Classical Heisenberg spins on the oblique lattice, with J₁, J₂, J₃ and J₅′

The infinite oblique lattice consists of the integer points (x, y), with metric R² = 3x² + 2xy + 4y². Each site has a classical unit vector S in three dimensions, and H = Σ J Sᵢ·Sⱼ, counting each pair once, with couplings labelled by symmetry class.

class | R² | example | pairs per site
1 | 3 | (0,0) to (1,0) | 1
2 | 4 | (0,0) to (0,1) | 1
3 | 5 | (1,0) to (0,1) | 1
5′ | 12 | (0,0) to (2,0), a site at its midpoint | 1

Bound the ground-state energy per site, E₀, for (J₁, J₂, J₃, J₅′) = (10, −3, 6, 3), (−12, −4, 4, 7), (20, −14, −13, 3) and (−10, 6, 7, 2).

Decimal bounds are rounded outwards (lower ones down, upper ones up). Gaps come from the printed bounds.

The Luttinger–Tisza method relaxes |S| = 1 on every site to ⟨|S|²⟩ = 1 on average. The energy is then a quadratic form in Fourier modes, so E₀ ≥ min λ(k), where λ is Λ = ½ Σ J e^(ik·r), summed over the separations r. Here k·r = ux + vy.
Λ = J₁ cos u + J₂ cos v + J₃ cos(u−v) + J₅′ cos 2u

Symmetric points of the zone give:
k₁ = (0°, 0°): J₁ + J₂ + J₃ + J₅′
k₂ = (180°, 0°): J₂ + J₅′ − J₁ − J₃
k₃ = (0°, 180°): J₁ − J₂ − J₃ + J₅′
k₄ = (180°, 180°): J₃ + J₅′ − J₁ − J₂

For (10, −3, 6, 3), in terms of each class's mean C = ⟨Sᵢ·Sⱼ⟩, the energy per site is E = 10C₁ − 3C₂ + 6C₃ + 3C₅′ ≥ −22. A squared sum of the spins a, b, c, … of a cluster is never negative, and averaging it over the cluster's symmetry images constrains these means. Brackets give the classes of its pairs. Elaborate squares can do better than simple ones, but are listed only where they match the best bound from λ.
On the straight row a (0,0), b (1,0), c (2,0) [ab, bc in class 1; ac in 5′], ⟨|a + 2b + c|²⟩ = 6 + 8C₁ + 2C₅′, so L₁ = 3 + 4C₁ + C₅′ ≥ 0.
On the triangle a (0,0), b (1,0), c (0,1) [ab in 1; ac in 2; bc in 3], ⟨|2b + 3c − a|²⟩ = 14 − 4C₁ − 6C₂ + 12C₃, so L₂ = 7 − 2C₁ − 3C₂ + 6C₃ ≥ 0. So E + 16 = 3L₁ + L₂ ≥ 0.
In floating point, λ = 16, −16, 10, 2 at the symmetric points. The least found is −16, at k₂.
Collinear spins at azimuth k·r on the site at r, with k = (180°, 0°), all at polar angle 90° (as whenever none is given), have C = (−1, 1, −1, 1) and E = −16. So E₀ = −16. Relative to the size of the upper bound, the gaps were 38% (bonds) and 0 (squares). The lower bound used only ⟨|S|²⟩ = 1, so it holds for every mode. The uniform mode has eigenvalue 16, so at magnetization M, E ≥ −16 + 32M², and a field h ≥ 64, which adds −hM, saturates the spins.

For (−12, −4, 4, 7), E = −12C₁ − 4C₂ + 4C₃ + 7C₅′ ≥ −27.
On the sites of L₁, L₃ = ⟨|a − b + c|²⟩ = 3 − 4C₁ + 2C₅′ ≥ 0.
On the sites of L₂, L₄ = ⟨|b + c − a|²⟩ = 3 − 2C₁ − 2C₂ + 2C₃ ≥ 0. So E + 15 = 2L₃ + 2L₄ + 3(1 + C₅′) ≥ 0.
Here λ = −5, 11, −5, 27 at the symmetric points. A numerical search suggests the line k = (180° + 2q, q). Along it, with t = cos q, λ = 56t⁴ − 32t² − 8t − 5, which is least at t = 0.5886. The least found is −14.0737, at k = (72.1°, −53.9°). A grid of N steps along each reciprocal period misses at most B(2π/N)²/8, where B sums bounds on Λ's second derivatives in those phases. With B = 52, the grids N = 8, 64, 8192 (refined only where needed, in interval arithmetic) have the least λ = −12.6569, −14.0636, −14.07365, and so prove E₀ ≥ −16.7, −14.127, −14.0737.
Coplanar spins with k = (72.1°, −53.9°) have C = (0.307357, 0.589196, −0.587785, −0.811064) and E ≤ −14.0736. So −14.0737 ≤ E₀ ≤ −14.0736. The gaps were 92% (bonds), 6.6% (squares) and 0.00071% (Luttinger–Tisza, all from the grid and rounding).

For (20, −14, −13, 3), E = 20C₁ − 14C₂ − 13C₃ + 3C₅′ ≥ −50.
On the sites of L₂, ⟨|2a + b − c|²⟩ = 6 + 4C₁ − 4C₂ − 2C₃, so L₅ = 3 + 2C₁ − 2C₂ − C₃ ≥ 0.
On the sites of L₂, L₆ = ⟨|a + b − c|²⟩ = 3 + 2C₁ − 2C₂ − 2C₃ ≥ 0.
On the sites of L₁, L₇ = ⟨|a + b + c|²⟩ = 3 + 4C₁ + 2C₅′ ≥ 0. So E + 51/2 = L₅ + 6L₆ + (3/2)L₇ ≥ 0.
Here λ = −4, −18, 50, −16 at the symmetric points. The least found is −25.0336, at k = (121.4°, 56.9°). With B = 72, the grids N = 8, 64, 8192 have the least λ = −24.0416, −25.0123, −25.03356, and so prove E₀ ≥ −29.6, −25.100, −25.0336.
Coplanar spins with k = (121.4°, 56.9°) have C = (−0.52101, 0.54610, 0.43051, −0.45710) and E ≤ −25.0335. So −25.0336 ≤ E₀ ≤ −25.0335. The gaps were 99.7% (bonds), 1.9% (squares) and 0.00040% (Luttinger–Tisza, all from the grid and rounding).

For (−10, 6, 7, 2), E = −10C₁ + 6C₂ + 7C₃ + 2C₅′ ≥ −25.
On the sites of L₁, ⟨|2b − a − c|²⟩ = 6 − 8C₁ + 2C₅′, so L₈ = 3 − 4C₁ + C₅′ ≥ 0. So E + 21 = 2L₈ + 2(1 − C₁) + 6(1 + C₂) + 7(1 + C₃) ≥ 0.
Here λ = 5, 11, −21, 13 at the symmetric points. The least found is −21, at k₃.
Collinear spins with k = (0°, 180°) have C = (1, −1, −1, 1) and E = −21. So E₀ = −21. The gaps were 19% (bonds) and 0 (squares).